⁶²Ni in the p3/2–f5/2–p1/2–g9/2 shell model with pairing and quadrupole forces

⁶²Ni is modelled as six neutrons outside an inert ⁵⁶Ni core, in the finite basis of the orbits 1p3/2, 0f5/2, 1p1/2 and 0g9/2 at ε = 0, 0.8, 1.1 and 3.5 MeV. They interact only through pairing of time-reversed states, with G = 0.3 MeV (so that a J = 0 pair in one orbit gains (j + ½)G), and the force −0.1 MeV·(r₁r₂/b²)² P₂(cos θ₁₂) between distinct nucleons, for oscillator orbitals of length b. Bound the ground-state energy E, the lowest of 6,161 levels.

After allowing for any numerical error, bounds are rounded outwards (lower ones down, upper ones up). Gaps come from the printed numbers.

Some diagonal elements of the interaction V, in MeV:
p3/2–p3/2, J = 0, 2: −1.00, 0.24
p3/2–f5/2, J = 1…4: −0.30, −0.01, 0.31, −0.08
p3/2–p1/2, J = 1, 2: 0.41, 0.08
f5/2–f5/2, J = 0, 2, 4: −1.36, −0.05, 0.23
f5/2–p1/2, J = 2, 3: −0.06, 0.28
p1/2–p1/2, J = 0: −0.30
Between J = 0 pairs in p3/2, f5/2, p1/2, g9/2, V ≈ [−1.00, −0.83, −1.00, −0.95; −0.83, −1.36, −1.00, −1.16; −1.00, −1.00, −0.30, −0.67; −0.95, −1.16, −0.67, −2.23].

Average over all determinants of (p3/2)⁴ (f5/2)². Pair counts times means of the unrounded V are 6·0.035 for p3/2–p3/2, 8·0.020 for p3/2–f5/2 and 1·0.033 for f5/2–f5/2. With Σε = 1.6, this centroid gives E ≤ 2.01.

H is the sum over 15 pairs of V + (ε₁ + ε₂)/5, whose lowest eigenvalues are at least −3.570 (J = 0⁺), −0.487 (J = 2⁺), −0.228 (J = 0⁺) and −0.141 (J = 1⁺). So E ≥ 15·(−3.570) ≥ −53.55. By Yang's bound one pair state holds at most 6·18/(2·22) = 27/11 pairs, so filling the multiplets gives E ≥ (27/11)·(−3.570) + (135/11)·(−0.487) + (3/11)·(−0.228) ≥ −14.81.

Minimizing ⟨H⟩ over two-body density matrices that obey necessary conditions gives a lower bound. Coupled to good angular momentum, the matrix has 65 entries. D, Q and G require ⟨O†O⟩ ≥ 0 for O = aa, a†a† and a†a, and T1 and T2 require ⟨O†O + OO†⟩ ≥ 0 for a†a†a† and a†a†a, in blocks labelled by the rank and parity of O. Where a row's optimum clearly violates a block not yet imposed, one is named.
conditions | blocks, largest size | E ≥ | gap | violated eigenvalue | time
D | 13, 6 | −53.55 | 1090% | G(1⁺): −1.8 | 30 ms
DQ | 26, 6 | −53.55 | 1090% | G(1⁺): −1.8 | 50 ms
DG | 29, 9 | −3.79 | 24% | Q(2⁺): −0.0022 | 80 ms
DQG | 42, 9 | −3.79 | 24% | T2(5/2⁻): −0.24 | 90 ms
+T1 | 63, 16 | −3.58 | 20% | T2(5/2⁻): −0.11 | 0.3 s
+T2 | 88, 50 | −2.88 | 4.7% | – | 1 s
From above, Hartree–Fock (90 ms) gives 1.08, seniority 0 (15 states, 9 ms) gives −2.40 and diagonalization in the better parity sector (3,103 states, 80 ms) gives −2.66. So −2.88 ≤ E ≤ −2.66 MeV, with the lower bound from the +T2 row, whose own certificate isn't printed. Gaps to that upper bound are shares of 4.67 MeV, the trial state's gain below the centroid.

In the trial state, the DQG certificate's squares make up its gap of 1.13 MeV (D 75%, G 25%, Q under 1%). Of its 16 G blocks, these matter most. Listed, from unrounded values, are the lowest eigenvalue at the DQ optimum, the MeV lost if the block is dropped, its squares' value in the trial state, and the main transitions in its leading square.
block | eigenvalue | loss | value | transitions
(1⁺) | −1.78 | 2.3 | 0.04 | 66% g9/2→g9/2, 21% f5/2→f5/2, 12% p3/2→p3/2
(3⁺) | −1.64 | 0.25 | 0.06 | 96% g9/2→g9/2
(3⁻) | −0.99 | 0.13 | 0.04 | 74% g9/2→p3/2, 22% g9/2→f5/2
(4⁻) | −1.03 | 0.047 | 0.04 | 68% g9/2→p1/2, 20% g9/2→p3/2, 8% p1/2→g9/2
(2⁻) | −0.88 | 0.046 | 0.01 | 93% g9/2→f5/2, 7% f5/2→g9/2
(2⁺) | −1.71 | 0.044 | 0.06 | 38% f5/2→p3/2, 21% p1/2→p3/2, 17% p3/2→f5/2
(5⁻) | −1.03 | 0.010 | 0.02 | 66% g9/2→p1/2, 19% g9/2→f5/2, 8% p1/2→g9/2

The orbits' occupations (uncertified), and the number of pairs in the fullest J = 0 state, with I the total spin:
optimum | p3/2 | f5/2 | p1/2 | g9/2 | pairs | ⟨I²⟩
DQ | 1.64 | 1.89 | 0.89 | 1.58 | 15.00 | −250.2
DQG | 2.17 | 2.69 | 0.48 | 0.66 | 2.01 | 0.006
+T1 | 2.19 | 2.28 | 0.55 | 0.98 | 2.10 | 0.0
+T2 | 2.42 | 2.43 | 0.50 | 0.65 | 1.98 | 0.2
Hartree–Fock | 3.18 | 2.68 | 0.14 | 0 | 0.69 | 8.8
seniority 0 | 2.52 | 2.48 | 0.53 | 0.47 | 2.06 | 0
diagonalization | 2.46 | 2.49 | 0.52 | 0.53 | 2.00 | 0

With ⟨H⟩ ≤ −2.66 added, the last rung proves that the lowest state has, on average, 1.87 to 2.99 nucleons in p3/2, 1.89 to 3.00 in f5/2, 0.20 to 0.88 in p1/2 and 0.25 to 1.10 in g9/2. So p3/2 holds at least 1.01 fewer than the 4 of simple filling.